Width of the first band of the optical superlattice 0.5 cos 2x + 1.5 cos 4x

An atom on the infinite line has H = −d²/dx² + V with V = 0.5 cos 2x + 1.5 cos 4x, of period π, in recoil units. Bound the width of band 1, counting the lowest as 1.

Bounds are rounded outwards (lower ones down, upper ones up). Percentages, and bounds on the width for this V, come from the printed numbers.

V is even, so by Floquet theory gap n lies between the levels aₙ and bₙ that grow out of cos nx and sin nx. Band 1 runs from a₀ to min(a₁, b₁), and bounding all three as below shows that these are a₀ and b₁. Subdividing the period proves V ≥ v = −1.53, against −2 from the amplitudes alone.

a₀ is the lowest level among 1, cos 2x, cos 4x, …, where
V × 1 = 0.5 cos 2x + 1.5 cos 4x
V cos 2x = 0.25 + 0.75 cos 2x + 0.25 cos 4x + 0.75 cos 6x
V cos 4x = 0.75 + 0.25 cos 2x + 0.25 cos 6x + 0.75 cos 8x
Twice the mean of f(H − E)g, for f and g up to cos 4x, is the matrix

  [−2E, 0.5, 1.5]
  [0.5, 4.75 − E, 0.25]
  [1.5, 0.25, 16 − E]

At E = −0.0933 its pivots in Gaussian elimination (exact in sign) are 0.187, 3.50 and −0.0198. As one is negative, min–max gives a₀ < −0.0933. On the omitted waves H − E ≥ q² + v − E, where q ≥ 6 is the wave number. So the Schur complement is at least the matrix minus Σ uuᵀ/(q² + v − E), with u each wave's column of couplings. For the lower bound take E = −0.0936:

omitted | u | denominator
cos 6x | (0, 0.75, 0.25) | 36 − 1.53 + 0.0936 = 34.5636
cos 8x | (0, 0, 0.75) | 64 − 1.53 + 0.0936 = 62.5636

The entries that change are
(2, 2): 4.8436 − 0.5625/34.5636 ≈ 4.82733
(2, 3): 0.25 − 0.1875/34.5636 ≈ 0.24458
(3, 3): 16.0936 − 0.0625/34.5636 − 0.5625/62.5636 ≈ 16.08280

The pivots become 0.187, 3.49 and 0.0109. As none is negative, a₀ ≥ −0.0936.

b₁ is the lowest level among sin x, sin 3x, sin 5x, …, where
V sin x = −0.25 sin x − 0.5 sin 3x + 0.75 sin 5x
V sin 3x = −0.5 sin x + 0.25 sin 5x + 0.75 sin 7x
V sin 5x = 0.75 sin x + 0.25 sin 3x + 0.25 sin 7x + 0.75 sin 9x
Up to sin 5x the matrix is

  [0.75 − E, −0.5, 0.75]
  [−0.5, 9 − E, 0.25]
  [0.75, 0.25, 25 − E]

At E = 0.6959 its pivots are 0.0541, 3.68 and −0.0969. As one is negative, b₁ < 0.6959. For the lower bound take E = 0.6957:

omitted | u | denominator
sin 7x | (0, 0.75, 0.25) | 49 − 1.53 − 0.6957 = 46.7743
sin 9x | (0, 0, 0.75) | 81 − 1.53 − 0.6957 = 78.7743

The entries that change are
(2, 2): 8.3043 − 0.5625/46.7743 ≈ 8.29227
(2, 3): 0.25 − 0.1875/46.7743 ≈ 0.24599
(3, 3): 24.3043 − 0.0625/46.7743 − 0.5625/78.7743 ≈ 24.29582

The pivots become 0.0543, 3.69 and 0.0677. As none is negative, b₁ ≥ 0.6957.

So 0.789 ≤ b₁ − a₀ ≤ 0.7895. With other numbers of waves in each sector:

waves | a₀ | b₁ | uncertainty/width | time
1 | [−0.13, 0.01] | [0.688, 0.751] | 26% | 2 ms
2 | [−0.101, −0.026] | [0.694, 0.720] | 13% | 2 ms
3 | [−0.09356, −0.09338] | [0.695766, 0.695805] | 0.028% | 2 ms
4 | [−0.093549, −0.093511] | [0.6957678, 0.6957750] | 0.0057% | 2 ms
5 | [−0.09354726, −0.09354722] | [0.69576796, 0.69576797] | 6.3×10⁻⁶% | 2 ms

The width therefore lies in [0.78931518, 0.78931523], about 79% of the free value 1 − 0.

A band's Wannier function is centred on x = 0 if its two edges have the same parity, and on π/2 otherwise (Kohn, Zak). Certified with up to 24 waves, and rounded outwards:

band | bottom | top | centre
1 | a₀ ≥ −0.094 | b₁ ≤ 0.696 | π/2
2 | a₁ ≥ 1.101 | b₂ ≤ 3.229 | π/2
3 | a₂ ≥ 4.749 | b₃ ≤ 9.014 | π/2

Changing one amplitude:

amplitude of cos 4x | width of band 1
−1.5 | [0.716, 0.717]
0 | [0.773, 0.774]
0.75 | [0.786, 0.787]
1.5 | [0.789, 0.790]
3 | [0.764, 0.765]
4.5 | [0.708, 0.709]